Levels of the one-dimensional well 1/(2 + cosh(x)), from integrals of the potential

On the whole line, H = −d²/dx² − g v(x), with v = 1/(2 + cosh(x)). Write its levels as −κ², with κ₁ > κ₂ > …. Bound κ₁ for g = 0.15, 0.5, 1.1, 2, 4 and 10, using only integrals of v and its derivatives. Relative errors are in brackets.

Bounds are rounded outwards (lower ones down, upper ones up). Percentages come from the printed numbers.

The Faddeev–Zakharov trace identities say that Σκ = I₁ + m₀, Σκ³ = I₃ − 3m₂, Σκ⁵ = I₅ + 5m₄ and Σκ⁷ = I₇ − 7m₆. The I are the Korteweg–de Vries integrals below, and mₙ = −∫₀^∞ kⁿ ln|t(k)| dk/π, where t is the transmission amplitude. Since |t| ≤ 1, the mₙ are moments of a positive measure, and dropping them gives bounds that alternate in direction.

Here v′ = −sinh(x)/(2 + cosh(x))² and v″ = 2 sinh²(x)/(2 + cosh(x))³ − cosh(x)/(2 + cosh(x))². Over the whole line, and enclosed in interval arithmetic,
∫v ≈ 1.520692
∫v² ≈ 0.3471280
∫v³ ≈ 0.09367933
∫v⁴ ≈ 0.0269485896
∫v′² ≈ 0.05325645
∫vv′² ≈ 0.009945538
∫v″² ≈ 0.026820443

I₁ = (1/4)∫gv ≈ 0.3801730g
I₃ = (3/16)∫g²v² ≈ 0.06508650g²
I₅ = (5/32)∫(g³v³ − g²v′²/2) ≈ 0.01463740g³ − 0.004160660g²
I₇ = (35/256)∫(g⁴v⁴ − 2g³vv′² + g²v″²/5) ≈ 0.003684377g⁴ − 0.002719483g³ + 0.0007333715g²

For g ≤ 1.1 there is exactly one level: I₁ > 0 requires one, a wall at x = 0 removes at most one, and a validated node count finds none on either side of it. So κ₁ lies above I₁ and I₅^(1/5) (if I₅ > 0), and below I₃^(1/3) and I₇^(1/7). Cauchy–Schwarz does better: m₂² ≤ m₀m₄ raises the lower bound, and m₄² ≤ m₂m₆ lowers the upper one. Errors are measured from the middle of the node count's interval.
- g = 0.15: the four integrals are about 0.0570260, 0.00146445, −0.0000442136 and 9.18782×10⁻⁶. So κ₁ is above 0.0570 (40%), and below 0.1136 (20%) and 0.1908 (102%). Cauchy–Schwarz leaves 0.0715 (24%) to 0.1052 (11%), and node counting gives 0.09446 < κ₁ < 0.09447.
- g = 0.5: the four integrals are about 0.190087, 0.0162716, 0.000789510 and 0.0000736811. So κ₁ is above 0.190 (23%) and 0.2395 (2.7%), and below 0.2535 (3.0%) and 0.257 (4.4%). Cauchy–Schwarz leaves 0.2422 (1.6%) to 0.2478 (0.64%), and node counting gives 0.24623 < κ₁ < 0.24624.
- g = 1.1: the four integrals are about 0.418190, 0.0787547, 0.0144480 and 0.00266204. So κ₁ is above 0.418 (2.5%) and 0.428510 (0.013%), and below 0.428640 (0.017%) and 0.42872 (0.036%). Cauchy–Schwarz leaves 0.428512 (0.012%) to 0.428591 (0.0060%), and node counting gives 0.4285653 < κ₁ < 0.4285654.

With any number of levels, κ₁³ ≤ I₃, κ₁⁷ ≤ I₇ and κ₁² ≥ I₅/I₃. If κ₁³ has to exceed I₃/2, then κ₁⁵ + (I₃ − κ₁³)^(5/3) ≥ I₅ is stronger.
- g = 2: the four integrals are about 0.760346, 0.260346, 0.100457 and 0.0401277. So κ₁ is below 0.6386 (1.1%) and 0.63168 (0.025%), and above 0.621 (1.7%) and 0.63103 (0.078%). As I₁ exceeds the best upper bound, there are at least two levels. Node counting gives 0.631519 < κ₁ < 0.631520, and numerically κ ≈ 0.6315 and 0.1883, whose cubes make up 99% of I₃.
- g = 4: the four integrals are about 1.52069, 1.04138, 0.870223 and 0.780888. So κ₁ is below 1.014 (5.3%) and 0.9653 (0.21%), and above 0.914 (5.1%) and 0.963155 (0.010%). As I₁ exceeds the best upper bound, there are at least two levels. Node counting gives 0.9632513 < κ₁ < 0.9632514, and numerically κ ≈ 0.96325, 0.52790 and 0.054062, whose cubes make up 99.97% of I₃.
- g = 10: the four integrals are about 3.80173, 6.50865, 14.2213 and 34.1976. So κ₁ is below 1.87 (15%) and 1.657 (1.7%), and above 1.47 (9.8%). As I₁ exceeds twice the best upper bound, there are at least three levels. Node counting gives 1.6289 < κ₁ < 1.6290, and numerically κ ≈ 1.6290, 1.2019, 0.75242 and 0.27967, whose cubes make up 99.97% of I₃.